Certifying the spin gap of a C₁₀H₁₀ non-Kekulé diradical with one triangle in the Pariser–Parr–Pople model

The molecule is C₁₀H₁₀, with the SMILES [CH2]C(=CC=C)C=C1C=C1[CH2]. Its 10 carbons, numbered in that order, have one π orbital each, and the 10 bonds are 1–2–3–4–5, 6–7–8–9–10, 2–6 and 7–9. The Hamiltonian is H = −t Σ hᵢⱼ + U Σ nᵢ↑nᵢ↓ + Σ Vᵢⱼ(nᵢ − 1)(nⱼ − 1), where hᵢⱼ = Σσ (c†ᵢσ cⱼσ + h.c.) hops along a bond. Here t = 2.4 eV and U = 11.13 eV. The geometry is idealized as flat, with bonds of 1.4 Å, regular rings, radial bonds from the rings and 120° angles in the chains; 6–2–3–4, 3–2–6–7, 2–3–4–5 and 2–6–7–9 are trans. The last sum has each pair of atoms once. At r Å apart, Vᵢⱼ is the Mataga–Nishimoto form U/(1 + Ur/14.4) rounded to 0.01 eV, which at the shortest distances gives 5.35 eV at 1.40 Å, 3.87 eV at 2.425 Å and 3.60 eV at 2.705 Å.

For 10 π electrons in this finite lattice model, E(S) is the lowest energy with total spin S. Which spin lies lowest, and by how much?

Bounds are rounded outwards (lower ones down, upper ones up). Gaps and ratios come from the rounded numbers.

The Hückel levels are −5.673, −4.458, −2.857, −1.203, 0 (twice), 2.400, 3.204, 3.727 and 4.860 eV, so 10 free electrons leave an open shell, with two in the two orbitals at 0 eV. That level is spanned by |1⟩ − |3⟩ + |5⟩ and |1⟩ − |6⟩ + |8⟩ − |10⟩. The odd ring on atoms 7, 8 and 9 puts the graph outside Lieb's theorem. The table has the first four of the six possible spins.

S | multiplets | free electrons | E(S) ≤ (Lanczos vector)
0 | 19,404 | −28.38 | −16.707
1 | 29,700 | −28.38 | −16.961
2 | 12,375 | −24.78 | −14.732
3 | 1,925 | −18.72 | −11.186

The trial states suggest Δ = E(0) − E(1) ≈ 0.254 eV, but a positive lower bound on Δ needs a lower bound on E(0) above −16.961 eV. We minimize ⟨H⟩ over moments for which ⟨A†B⟩ is a positive semidefinite matrix, and verify the dual solution in interval arithmetic. The sector enters as ⟨A†Z⟩ = 0 for Z = Σnᵢ − 10 and the total Sᶻ − S and S⁺, which annihilate a multiplet's top state. Rung 0 draws A and B from 1, cᵢσ, nᵢ, nᵢ↑nᵢ↓, cᵢ↑cᵢ↓ and the spins Sᵢ, and each later rung adds a family, all together with adjoints, spin-rotated images and i ↔ j.

rung | added | moments | seconds | E(0) ≥ | E(1) ≥ | Δ ≥ | Δ ≤
0 | – | 335 and 615 | 0.5 | −28.118 | −28.113 | −11.157 | 11.406
1 | nᵢ↓cᵢ↑ on the 10 atoms | 470 and 885 | 0.9 | −20.259 | −19.596 | −3.298 | 2.889
2 | c†ᵢσ cⱼσ′ and cᵢσ cⱼσ′ on the 10 bonds | 1012 and 2341 | 11 | −18.271 | −17.800 | −1.310 | 1.093
3 | Sᶻᵢcⱼ↑ + S⁻ᵢcⱼ↓ on the 10 bonds | 1457 and 3237 | 20 | −17.589 | −17.442 | −0.628 | 0.735

No rung proves Δ > 0: the last leaves 0.882 eV between the bounds on E(0), which is 3.5 times the expected gap. The differences of each rung's two lower bounds, −0.663, −0.471 and −0.147 eV from rung 1 on, are only estimates, and rungs 1, 2 and 3 have the sign opposite to the trial states'.

Fixing Sᶻ = 0 alone could never prove this order, since the triplet has such a component too. At rung 1 the bound with no condition on the spin is −20.259 eV, against −20.259 eV for S = 0.

Some uncertified moments at rung 3, beside the trial states', are:

moment | S = 0, optimum | S = 0, trial | S = 1, optimum | S = 1, trial
⟨Sᶻ₁⟩ | 0.000 | 0.000 | 0.283 | 0.286
⟨Sᶻ₂⟩ | 0.000 | 0.000 | −0.068 | −0.102
⟨Sᶻ₃⟩ | 0.000 | 0.000 | 0.215 | 0.251
⟨Sᶻ₄⟩ | 0.000 | 0.000 | −0.069 | −0.093
⟨Sᶻ₅⟩ | 0.000 | 0.000 | 0.225 | 0.232
⟨Sᶻ₆⟩ | 0.000 | 0.000 | 0.143 | 0.191
⟨Sᶻ₇⟩ | 0.000 | 0.000 | −0.043 | −0.087
⟨Sᶻ₈⟩ | 0.000 | 0.000 | 0.206 | 0.237
⟨h₁₂⟩ | 1.177 | 1.406 | 1.149 | 1.219
⟨h₂₃⟩ | 0.959 | 0.841 | 0.957 | 0.920
⟨h₂₆⟩ | 0.912 | 0.658 | 0.927 | 0.854
⟨h₃₄⟩ | 1.110 | 1.097 | 1.081 | 1.033
⟨h₄₅⟩ | 1.310 | 1.310 | 1.332 | 1.376
⟨h₆₇⟩ | 1.252 | 1.409 | 1.205 | 1.189
⟨h₇₈⟩ | 0.996 | 0.771 | 1.054 | 1.100
⟨h₇₉⟩ | 0.619 | 0.575 | 0.583 | 0.513
electrons per orbital at −2.857 | 1.873 | 1.846 | 1.869 | 1.854
electrons per orbital at −1.203 | 1.808 | 1.730 | 1.769 | 1.773
electrons per orbital at 0.000 | 0.988 | 1.002 | 1.003 | 0.998
electrons per orbital at 2.400 | 0.166 | 0.245 | 0.181 | 0.187

For the plain Hubbard model on the same graph, in units of t, the first rungs give these lower bounds on Δ.

model | E(1) ≤ | E(0) ≤ | difference | rung 1 | rung 2
Hubbard, U = 1t | −9.651 | −9.576 | 0.075 | −0.341 | −0.261
Hubbard, U = 2t | −7.858 | −7.760 | 0.098 | −0.687 | −0.473
Hubbard, U = 4t | −5.363 | −5.273 | 0.090 | −1.131 | −0.734